Delsarte–Yudin bounds for 28 particles on the sphere S³ with the attractive–repulsive power law r⁶ − 10r²

N = 28 classical particles lie on the unit sphere in ℝ⁴, and r is the chord between two. The energy E sums r⁶ − 10r² over all 378 pairs, and E₀ is its minimum. Particles may coincide.

Bounds are rounded outwards (lower ones down, upper ones up). Gaps and the slack on the trial come from the printed bounds.

Write r⁶ − 10r² as f(t), with t = x·y = 1 − r²/2. The zonal polynomials of S³ are P₁ = t, P₂ = (4t² − 1)/3, P₃ = 2t³ − t, P₄ = (16t⁴ − 12t² + 1)/5, P₅ = (16t⁵ − 16t³ + 3t)/3, … By the addition theorem, each structure factor S_k = 1 + (1/14) Σ_pairs P_k(t) is a sum of squares. For h = Σ c_k P_k,
E = 392 c₀ − 14 h(1) + Σ_pairs (f − h) + 14 Σ_(k≥1) c_k S_k,
so E₀ ≥ 392 c₀ − 14 h(1) if h ≤ f and c₁, c₂, … ≥ 0. Numerically f = −6.00 − 8.00 P₁ + 18.0 P₂ − 4.00 P₃. The negative P₁ term rules out h = f.

Linear programs find h, and interval arithmetic proves h ≤ f. The dual optimum (uncertified) gives a particle w partners at each contact point t, and its first negative S_k shows the least degree worth trying next.
degree | t (w) with w ≥ 0.01 | f(t) | lower bound | next S_k ≤ −0.002 (k ≤ 20) | seconds
1 | 0.087 (27) | −12.172 | −4601 | S₂ = −7.7 | 0.04
2 | 0.225 (22.1), 1 (4.9) | −11.776, 0 | −3646.9 | – | 0.04

The best of 300 descents puts the particles on 4 sites, to within r = 0.02: 4 sites holding 7. Pairs of sites lie at t = 0.087 (×6). Its S_k start 8.8, 0.21, 5.2, 11, 8.8, 4.5. Its verified energy gives −3646.9 ≤ E₀ ≤ −3578.4. Random positions average −2268, so the correlation energy (the amount that the upper bound saves) is 1310. Relative to the correlation energy, the gap is 78% at degree 1 and 5.2% at 2.

A short certificate is exactly
h = −9.304 + 9.3 P₂,
with h ≤ f proved on 11 subintervals. It has h(1) = −0.004 against f(1) = 0, so E₀ ≥ −3647.2. Its slack on the trial is 68.8. From unrounded values, S₂ supplies 40.3% of that. The table shares out the rest, assigning the trial's pairs to the nearest local minimum of f − h.
t | P₂ | f | h | pairs | share of slack
0.225 | −0.266 | −11.776 | −11.776 | 294 | 59.2%
1 | 1 | 0 | −0.004 | 84 | 0.5%

The same h gives E₀ ≥ −4.652N² + 0.002N for every N.
N | lower | trial's sites × occupancy | upper
26 | −3144.7 | 2×7 + 2×6 | −3079.4
27 | −3391.3 | 3×7 + 1×6 | −3322.8
28 | −3647.2 | 4×7 | −3578.4
29 | −3912.3 | 1×8 + 3×7 | −3834.0
30 | −4186.8 | 2×8 + 2×7 | −4101.8

Must particles come close? If all pairs have r ≥ r₀, h ≤ f is only needed there, and degree 20 gives E ≥ −3611.8 for r₀ = 0.3, E ≥ −3583.8 for r₀ = 0.4 and E ≥ −3540.7 for r₀ = 0.5. The last exceeds the upper bound, so every ground state has a pair with r < 0.5.